The best order of 6 unequal ions in a quartic well

6 classical particles move on the x axis: 3 of kind A (charge q = 1, trap energy 0.25x⁴), 2 of kind B (charge q = 4, trap energy x⁴) and 1 of kind C (charge q = 6, trap energy 1.5x⁴). A pair at distance r adds qq′/r. Find the order in the ground state, and enclose its energy E₀.

Bounds, including the cost of other orders, are rounded outwards (lower ones down, upper ones up), and the closest rival's energy down and its slack up. Percentages come from the printed bounds.

In a fixed order each pair energy is convex in x′ − x, so it lies above its tangent at trial positions, a constant force qq′/r². The particles then decouple. With G the net force on one from the others, minimizing qx⁴/4 − Gx gives E ≥ E_trial − Σ [qx⁴/4 − Gx + ¾(G⁴/q)^(1/3)] for that whole order. Take ABBACA at −2.144, −1.429, −0.385, 0.385, 1.266, 2.121. For each later particle, a row gives the distance, the pair energy and the force on that particle.
A₁ | 0.715, 5.5944, 7.8243 | 1.759, 2.274, 1.2928 | 2.529, 0.3954, 0.1564 | 3.41, 1.7595, 0.516 | 4.265, 0.2345, 0.055
B₂ | 1.044, 15.3257, 14.6798 | 1.814, 2.2051, 1.2156 | 2.695, 8.9054, 3.3044 | 3.55, 1.1268, 0.3174
B₃ | 0.77, 5.1948, 6.7465 | 1.651, 14.5366, 8.8048 | 2.506, 1.5962, 0.6369
A₄ | 0.881, 6.8104, 7.7304 | 1.736, 0.576, 0.3318
C₅ | 0.855, 7.0175, 8.2077
particle | G | qx³ | slack
A₁ | −9.8445 | −9.8554 | 4.3×10⁻⁶
B₂ | −11.6929 | −11.6723 | 8.7×10⁻⁶
B₃ | −0.2156 | −0.2283 | 4.6×10⁻⁵
A₄ | 0.0563 | 0.0571 | 6.6×10⁻⁷
C₅ | 12.1479 | 12.1745 | 1.2×10⁻⁵
A₆ | 9.5488 | 9.5416 | 1.9×10⁻⁶
The rows' pair energies sum to 10.2578 + 27.563 + 21.3276 + 7.3864 + 7.0175, and the trap adds 18.3926. The minimum for ABBACA is therefore in [91.9448, 91.9450].

trial for ABBACA | lower | upper | gap/E₀
equal spacing 0.9 from −2.25, matched to the equilibrium | 76 | 94 | 20%
equilibrium rounded to 0.1 | 89.4 | 92.1 | 2.9%
equilibrium rounded to 0.01 | 91.893 | 91.948 | 0.060%
equilibrium rounded to 0.001 | 91.944860 | 91.944934 | 8.0×10⁻⁵%

The closest rival, ACAABB, taken at −2.13, −1.28, −0.44, 0, 0.72, 1.73, has the unbalanced forces 0.0276, 0.0729, −0.0487, −0.0047, 0.0034, 0.0773, so it can't go below its energy less its slack, 92.045 − 0.003 = 92.042. Certifying all 30 orders (up to reflection) at their equilibria, in interval arithmetic, took 0.04 s. The table has the lowest 14 and the highest two.
rank | order | spacings | E, at least
1 | ABBACA | 0.71, 1.04, 0.77, 0.88, 0.86 | 91.944925
2 | ACAABB | 0.85, 0.84, 0.44, 0.72, 1.01 | 92.045
3 | ACABAB | 0.85, 0.87, 0.76, 0.70, 0.68 | 92.236
4 | ABBAAC | 0.71, 1.02, 0.72, 0.43, 0.82 | 92.238
5 | ABABCA | 0.71, 0.70, 0.74, 1.26, 0.86 | 92.244
6 | ABABAC | 0.71, 0.69, 0.72, 0.74, 0.85 | 92.265
7 | BBAAAC | 0.99, 0.69, 0.41, 0.41, 0.80 | 92.512
8 | ABAABC | 0.71, 0.67, 0.42, 0.71, 1.20 | 92.554
9 | BABAAC | 0.67, 0.69, 0.71, 0.43, 0.81 | 92.576
10 | AACABB | 0.43, 0.79, 0.90, 0.77, 1.03 | 92.627
11 | AABBAC | 0.42, 0.65, 1.06, 0.75, 0.85 | 92.650
12 | AABBCA | 0.42, 0.66, 1.09, 1.28, 0.86 | 92.675
13 | AABABC | 0.42, 0.65, 0.71, 0.74, 1.22 | 92.720
14 | ACBAAB | 0.85, 1.24, 0.70, 0.41, 0.66 | 92.754
29 | AAACBB | 0.40, 0.39, 0.78, 1.31, 1.04 | 93.90
30 | AAABCB | 0.40, 0.38, 0.65, 1.30, 1.19 | 94.30
The first equilibrium's energy is at most 91.944926. So 91.944925 ≤ E₀ ≤ 91.944926, and the ground state is ABBACA. Any inequivalent order costs at least 0.10 more, about 0.11% of E₀.